Lower bounds from spin-reflection positivity for a 13-site piece of the square lattice in the attractive Hubbard model

The sites, with one orbital each, lie on a square grid:

     1   2   3
 4   5   6   7   8
         9      10
        11  12  13

The 15 nearest-neighbour bonds are 1–2–3, 4–5–6–7–8, 11–12–13, 1–5, 2–6, 3–7, 6–9, 8–10, 9–11 and 10–13. The Hamiltonian is H = −t Σ hᵢⱼ + Σ εᵢnᵢ + U Σ nᵢ↑nᵢ↓, where hᵢⱼ = Σσ (c†ᵢσ cⱼσ + h.c.) hops along a bond. Here t = 1 and U = −2, so energies are in units of t. The site energy εᵢ is 1 on site 9, and 0 elsewhere.

E(N) is the lowest energy of this finite lattice model with N electrons. We certify E(8) and its even neighbours.

Bounds are rounded outwards (lower ones down, upper ones up), unless marked ≈. Differences and percentages come from the printed numbers.

Every multiplet of 8 electrons has a state with four of each spin. Its amplitudes form a 715×715 matrix W, indexed by the up and down occupations a and b. H acts as L(W) = TW + WT + D∘W, where T is the one-body operator for four spinless fermions, ∘ multiplies entries and D(a, b) = −2a·b. So D is minus a Gram matrix.

Replacing a Hermitian W by |W| can't raise that term and changes no other, so some lowest state has W₀ ⪰ 0 (Lieb). If W ≻ 0 and L(W) ⪰ eW, then E(8) tr(W₀W) = tr(W₀L(W)) ≥ e tr(W₀W). This matrix form of Barta's bound needs only 715×715 factorizations for 511,225 amplitudes. The one-electron levels are −2.619, −1.805, −1.469, −1.105, −0.784, −0.202, 0, 0.379, 0.921, 1.323, 1.711, 1.896 and 2.754. W = 1 has L(W) = 2T − 8, so the lowest four give e ≈ 2×(−6.998) − 8 = −21.996. The best determinant found gives −16.79069 and a converged Lanczos vector −17.43298. Errors below are measured from the latter, as shares of the correlation energy between the two, 0.64229.

The matrix exp(−βT) is a number-projected BCS state, and multiplying its entries by exp(−gD), a Gutzwiller factor, keeps it positive. With tr W² = 1 and δ = 10⁻⁷ added to the diagonal, the largest e and the Rayleigh quotient bracket E(8) (a dash is below −100):

β | g = 0 | g = 0.05 | g = 0.1 | g = 0.2 | g = 0.3
0.3 | [−19.3, −13.8] | [−19.4, −13.4] | [−19.6, −13.0] | [−19.9, −12.3] | [−20.2, −11.6]
0.5 | [−18.39, −15.6] | [−18.6, −15.4] | [−18.7, −15.1] | [−19.1, −14.4] | [−19.4, −13.5]
0.7 | [−38, −16.4] | [−18.7, −16.3] | [−18.20, −16.1] | [−18.6, −15.6] | [−18.9, −14.8]
1.5 | [–, −16.83] | [−52, −17.04] | [−26.3, −17.16] | [−17.85, −17.12] | [−18.13, −16.73]
3 | [–, −16.73] | [−64, −17.00] | [−38, −17.19] | [−28, −17.31] | [−24.3, −17.09]
10 | [–, −16.67] | [–, −16.94] | [−92, −17.14] | [−69, −17.28] | [−59, −17.10]

The best lower bound here, at β = 1.5 and g = 0.2, errs by 65%, and the best upper bound, at β = 3 and g = 0.2, by 19%. The latter state's own lower bound is worse than that of W = 1. Lanczos vectors grown from W = 1 needn't be positive, so δ is tuned for their lower bounds.

steps | least eigenvalue of W | δ | E(8) ≥ | error | E(8) ≤ | error
4 | −0.03 | 0.1 | −19.54 | 328% | −15.493 | 302%
8 | −0.01 | 0.1 | −18.23 | 124% | −17.136 | 46%
12 | −0.01 | 0.1 | −19.33 | 295% | −17.377 | 8.7%
16 | −0.002 | 0.03 | −19.52 | 325% | −17.4237 | 1.4%
24 | −2×10⁻⁴ | 0.001 | −18.05 | 96% | −17.43279 | 0.030%
32 | −2×10⁻⁵ | 3×10⁻⁴ | −17.64 | 32% | −17.43297 | 0.0016%

After 100 Lanczos steps, W's eigenvalues begin 0.892, 0.236, 0.172, 0.144 and 0.138. With δ = 10⁻⁹ it proves −17.43299 ≤ E(8) ≤ −17.43298, in 6.9 s. Other sectors go the same way.

N | size of W | free electrons | E(N) ≥ | E(N) ≤ | E(N) − E(N − 2)
2 | 13 | −5.238 | −5.6958 | −5.6957 | –
4 | 78 | −8.848 | −10.0087 | −10.0086 | [−4.3130, −4.3128]
6 | 286 | −11.786 | −13.9509 | −13.9508 | [−3.9423, −3.9421]
8 | 715 | −13.996 | −17.4330 | −17.4329 | [−3.4822, −3.4820]
10 | 1287 | −15.564 | −20.4434 | −20.4433 | [−3.0105, −3.0103]

So at N = 8 the next pair costs 0.4715 to 0.4719 more than the last, against 0.642 for free electrons.